Exact dimer ground states of a spin-(1, 1, ½, ½) chain with two dimers per cell

Each cell n ∈ ℤ has spins aₙ, bₙ, cₙ and dₙ of lengths 1, 1, ½ and ½ (ħ = 1), in that order. With Tₙ = aₙ + bₙ and Uₙ = cₙ + dₙ,

H = D + λV, D = Σₙ [0.5 Tₙ² + 0.5 Uₙ²], V = Σₙ [cₙ·Tₙ₊₁ − cₙ·Tₙ + aₙ₊₁·Tₙ].

Singlets on these dimers have energy 0. Bracket the range −λ₋ ≤ λ ≤ λ₊ in which no state is lower.

Bounds are rounded outwards (lower ones down, upper ones up), but values after ≈ are rounded to the nearest. Percentages come from the printed bounds.

If C is a spin, or a sum of spins, outside a dimer of total spin T, and has length at most ℓ, then −r T²/2 ≤ C·T ≤ ℓ T²/2, with r = 1 for ℓ = ½ and ℓ + 1 otherwise, the triplet being the worst case. H ≥ 0 as long as each dimer's term in D pays for its terms in λV.

For λ > 0, the terms of V, grouped by dimer, obey (cₙ₋₁ + aₙ₊₁)·Tₙ − cₙ·Tₙ ≥ −(5/2 + 1/2) Tₙ²/2, so λ₊ ≥ 1/3. H is also the sum of the translates of

(1/3) T₁² + (1/6) T₂² + 0.5 U₁² + λ[c₁·T₂ − c₁·T₁ + a₂·T₁],

which on a₁…b₂ first turns negative at |λ| = 0.5527 for total spin 0, 0.4547 for 1, 0.6426 for 2 and 0.8270 for 3 (and no sooner for any other), so λ₊ ≥ 0.454.

Any state with ⟨λV⟩ < 0 wins once |λ| > ⟨D⟩/|⟨V⟩|. Trial states that gained little or nothing are left out. As a product state that repeats every two cells, couple b₁ + c₁ (spin 3/2) with a₂ to total spin ½, pointing down, so that ⟨b₁·a₂⟩ = −5/3, ⟨c₁·a₂⟩ = −5/6, ⟨bᶻ₁⟩ = −5/9, ⟨cᶻ₁⟩ = −5/18 and ⟨aᶻ₂⟩ = 1/3; likewise b₂ + c₂ with a₃, pointing up; point d₁ up and d₂ down. Per cell this has ⟨D⟩ = 151/54 and ⟨V⟩ = −272/81, so λ₊ ≤ 453/544 ≈ 0.8327. The best state of a finite run, with singlets elsewhere, gives λ₊ ≤ 0.8247 on a₁…b₂ (total spin 1), 0.7103 on c₁…b₃ (1) and 0.6913 on c₁…d₃ (1). Matrix-product states of bond dimension χ give λ₊ ≤ 1.0274/1.7942 ≤ 0.5727 (χ = 8), 0.8484/1.5565 ≤ 0.5451 (χ = 16) and 0.8544/1.5703 ≤ 0.5441 (χ = 32). The shares printed above for a₁…b₂ are rounded, so its optimized bound below is higher. Sharing each term among its copies in a cluster, equally or optimally, gives these lower bounds on λ₊:

best cluster tried of each length | equal shares | optimized | short of 0.5441 by | time
a₁…b₂ | 0.431 | 0.4549 | 16% | 0.04 s
a₁…c₂ | 0.437 | 0.455 | 16% | 0.06 s
a₁…d₂ | 0.437 | 0.458 | 16% | 0.1 s
a₁…a₃ | 0.368 | 0.507 | 6.8% | 2 s
d₁…a₄ | 0.368 | 0.507 | 6.8% | 7 s

So 0.507 ≤ λ₊ ≤ 0.5441. The lower bound comes from the row a₁…a₃, and the upper from the state with χ = 32, by separate certificates that are not printed.

For λ < 0, the terms of −V, grouped by dimer, obey cₙ·Tₙ − (cₙ₋₁ + aₙ₊₁)·Tₙ ≥ −(1 + 3/2) Tₙ²/2, so λ₋ ≥ 2/5. H is also the sum of the translates of

0.425 T₁² + 0.075 T₂² + 0.5 U₁² + λ[c₁·T₂ − c₁·T₁ + a₂·T₁],

which on a₁…b₂ first turns negative at |λ| = 0.9762 for total spin 0, 0.6614 for 1, 0.7388 for 2 and 0.9377 for 3 (and no sooner for any other), so λ₋ ≥ 0.661.

As a product state that repeats every two cells, couple b₁ + d₁ (spin 3/2) with c₁ to total spin 1, pointing down, so that ⟨b₁·c₁⟩ = −5/6, ⟨c₁·d₁⟩ = −5/12, ⟨bᶻ₁⟩ = −5/6, ⟨dᶻ₁⟩ = −5/12 and ⟨cᶻ₁⟩ = 1/4; likewise b₂ + d₂ with c₂, pointing up; point a₁, a₂ up. Per cell this has ⟨D⟩ = 7/3 and ⟨V⟩ = 49/24, so λ₋ ≤ 8/7 ≈ 1.1429. Finite runs give λ₋ ≤ 0.9418 on a₁…b₂ (total spin 1), 0.8262 on c₁…b₃ (1) and 0.8043 on c₁…d₃ (1). Matrix-product states give λ₋ ≤ 0.8496/1.1152 ≤ 0.7619 (χ = 8), 0.64278/0.87025 ≤ 0.7387 (χ = 16) and 0.62397/0.84830 ≤ 0.7356 (χ = 32). The shares printed above for a₁…b₂ are rounded, so its optimized bound below is higher. Clusters give these lower bounds on λ₋:

best cluster tried of each length | equal shares | optimized | short of 0.7356 by | time
a₁…b₂ | 0.526 | 0.6619 | 10% | 0.03 s
a₁…c₂ | 0.564 | 0.6619 | 10% | 0.05 s
a₁…d₂ | 0.578 | 0.665 | 9.6% | 0.2 s
a₁…a₃ | 0.554 | 0.675 | 8.2% | 1 s
d₁…a₄ | 0.554 | 0.675 | 8.2% | 6 s

So 0.675 ≤ λ₋ ≤ 0.7356. The lower bound comes from the row a₁…a₃, and the upper from the state with χ = 32, by separate certificates that are not printed.